Relaxation rate of a kinetically constrained spin chain

In equilibrium the sites of an infinite chain independently hold 0 or 1, with probabilities 1/2 and 1/2. Site i is redrawn at rate 1 in the surroundings 0·00, 0·10, 0·11, 1·00, 1·11 and at rate 2 in the surroundings 1·01, 1·10 (the dot is site i), and is frozen otherwise. Bound the generator's gap Δ.

All bounds are rounded outwards (lower ones down, upper ones up). The percentage width comes from the printed bounds, as does the percentage after “at least”, which is rounded down.

Minus the generator is H = Σhᵢ, where hᵢ = g(1 − average over site i), and the rate g depends on the context, which is written with a dot for that site. A site with 11 on its right is always mobile, so that string can spread to free any site, and only constants are invariant.

On 2 free sites (in parentheses) between fixed ones, the slowest blocks of H are
0(00,01,10,11)00: [[2,−1,−1,0], [−1,2,0,−1], [−1,0,2,−1], [0,−1,−1,2]]/2, eigenvalues 0, 1 (×2), 2
0(00,01,10,11)01: [[1,0,−1,0], [0,1,0,−1], [−1,0,3,−2], [0,−1,−2,3]]/2, characteristic polynomial x(x − 1)(x² − 3x + 1), eigenvalues 0, (3 − √5)/2, 1, (3 + √5)/2
0(00,01,10,11)10: [[1,−1,0,0], [−1,2,0,−1], [0,0,2,−2], [0,−1,−2,3]]/2, characteristic polynomial x(4x³ − 16x² + 17x − 4), eigenvalues 0, 0.329, 1.26, 2.41
0(00,01,10,11)11: [[1,−1,0,0], [−1,2,0,−1], [0,0,1,−1], [0,−1,−1,2]]/2, characteristic polynomial x(x − 1)(2x² − 4x + 1), eigenvalues 0, (2 − √2)/2, 1, (2 + √2)/2
1(00,01,10,11)01: [[1,0,−1,0], [0,2,0,−2], [−1,0,3,−2], [0,−2,−2,4]]/2, characteristic polynomial x(2x³ − 10x² + 13x − 4), eigenvalues 0, 0.449, 1.43, 3.12

On 3 free sites, the slowest blocks of H are
0(000,001,010,011,100,101,110,111)01: [[2,0,−1,0,−1,0,0,0], [0,1,0,−1,0,0,0,0], [−1,0,4,−2,0,0,−1,0], [0,−1,−2,4,0,0,0,−1], [−1,0,0,0,2,0,−1,0], [0,0,0,0,0,2,0,−2], [0,0,−1,0,−1,0,4,−2], [0,0,0,−1,0,−2,−2,5]]/2, characteristic polynomial x(16x⁷ − 192x⁶ + 908x⁵ − 2176x⁴ + 2828x³ − 1972x² + 675x − 88), eigenvalues 0, 0.365, 0.461, 1.11, 1.31, …
1(000,001,010,011,100,101,110,111)01: [[2,0,−1,0,−1,0,0,0], [0,3,0,−1,0,−2,0,0], [−1,0,5,−2,0,0,−2,0], [0,−1,−2,4,0,0,0,−1], [−1,0,0,0,2,0,−1,0], [0,−2,0,0,0,4,0,−2], [0,0,−2,0,−1,0,5,−2], [0,0,0,−1,0,−2,−2,5]]/2, characteristic polynomial x(16x⁷ − 240x⁶ + 1452x⁵ − 4572x⁴ + 8042x³ − 7830x² + 3841x − 704), eigenvalues 0, 0.422, 1.18, 1.31, 1.78, …

A short certificate, checked exactly, is M = 0.35{h₁,h₂} + 0.65{h₂,h₃} + {h₁,h₃} + ΣᵢΣ_P aᵢ(P) g(P) Pᵢ ≥ 0, where h = Σg(P) P, with one projector P for each context:
context | g | a₁, a₂, a₃ | g − Σa
0·00 | 1 | 0.45, 0.19, −0.03 | 0.39
0·10 | 1 | 0.15, 0.4, 0.06 | 0.39
0·11 | 1 | 0.3, 0.3, 0.01 | 0.39
1·00 | 1 | 0.22, 0.35, 0.04 | 0.39
1·01 | 2 | 0.1, 0.2, 1.31 | 0.39
1·10 | 2 | 0.5, 0.9, 0.21 | 0.39
1·11 | 1 | −0.47, 1, 0.08 | 0.39
The anticommutators have total weight 1 at each distance up to 2, as in H², and farther terms commute and have products ≥ 0. So the translates of M add up to at most H² − 0.39H, and Δ ≥ 0.39.

Upper bounds. A test function Σₓe^(ikx)uₓ gives Δ ≤ f/S, its Dirichlet form over its variance, per site. Below, [w] is 1 where the string w occurs and 0 elsewhere. For u = [00] at k = 0, f sums probability × rate × |change|² over one direction of each move that contributes: 0(1→0)00 1/16 × 1/2 × 4; 0(1→0)1 1/8 × 1/2 × 1; 1(1→0)00 1/16 × 1/2 × 1; 1(1→0)01 1/16 × 1 × 1. S is the Fourier sum of the covariances at all distances. The best few distinct bounds from each length of string, with k the best multiple of π/2 or π/3 for each u:
u | mean | covariance at distance 0, 1, … | k | S | f | Δ ≤
[0] | 1/2 | 1/4 | 0 | 1/4 | 9/32 | 9/8
[00] | 1/4 | 3/16, 1/16 | 0 | 5/16 | 9/32 | 9/10
[01] | 1/4 | 3/16, −1/16 | π | 5/16 | 3/8 | 6/5
[000] | 1/8 | 7/64, 3/64, 1/64 | 0 | 15/64 | 17/64 | 17/15
[101] | 1/8 | 7/64, −1/64, 1/64 | π | 11/64 | 13/64 | 13/11
[0001] | 1/16 | 15/256, −1/256, −1/256, −1/256 | π/3 | 17/256 | 5/64 | 20/17
[00001] | 1/32 | 31/1024, −1/1024, −1/1024, −1/1024, … | 0 | 23/1024 | 19/512 | 38/23
[000001] | 1/64 | 63/4096, −1/4096, −1/4096, −1/4096, … | 0 | 53/4096 | 53/2048 | 2
Optimizing u on 2, 3, 7, 9 sites (2, 4, 64, 256 parameters, 0.3 s) gives Δ ≤ 0.899, 0.872, 0.776726, 0.776701 at k = 0.

Lower bounds. Let εₘ be the least nonzero level of m consecutive terms with the worst fixed boundary. Terms more than 2 apart commute, so their products are ≥ 0, and ‖h‖ ≤ 2. Squaring the block and adding its translates, as Knabe did, then gives Δ ≥ (mεₘ − 2² × 2)/(m − 2), which no length below makes positive. More flexibly, a semidefinite program makes Σᵢⱼhᵢhⱼ/(m − |i − j|) − γΣhᵢ/m + Y⊗1 − 1⊗Y ≥ 0 on the block, where Y acts on the excited states of m − 1 terms, within each class of strings that they connect. Over all translates Y cancels and only distant products are missing, so H² ≥ γH and Δ ≥ γ.
m | largest matrix | εₘ ≥ | that boundary | unknowns in Y | γ | seconds
3 | 8 | 0.3654 | 0…01 | 48 | 0.570 | 0.03
4 | 16 | 0.4176 | 0…01 | 224 | 0.764 | 0.05
5 | 32 | 0.4180 | 0…01 | 960 | 0.7748 | 0.3
6 | 64 | 0.4180 | 0…01 | 3968 | 0.776633 | 9
7 | 128 | 0.4180 | 0…01 | – | not run | 0.06
8 | 256 | 0.4180 | 0…01 | – | not run | 0.3

What mattered at m = 5. Each version of that inequality is limited by a worst block state (uncertified), whose products at distance 0, 1, … add up to about the best γ, in units of its energy. With Y = 0 it has ≈0, <1, 1, 64, 35% of its energy on successive terms, whereas Y forces equal shares.
version | % of its energy in the leading contexts | products by distance | γ
Y = 0 | 1·01: 35, 1·00: 20, 0·00: 19, 0·10: 14, the rest: 12 | 1.466, −1.304, 0.003, 0.0002, ≈0 | 0.165
no products beyond distance 2 | 0·00: 26, 0·11: 23, 1·00: 21, 1·01: 13, the rest: 17 | 1.175, −0.531, −0.004 | 0.639
full | 0·00: 34, 0·11: 19, 1·00: 19, 1·01: 14, the rest: 14 | 1.176, −0.475, −0.019, 0.089, 0.003 | 0.7748

So 0.776633 ≤ Δ ≤ 0.776701, a width of 0.0088% of the upper bound. The level ε₈ ≤ 0.4181, with ≈0, ≈0, ≈0, ≈0, 1, 1, 68, 30% of its energy on successive terms, lies at least 46% below Δ: the ends put it inside the bulk gap.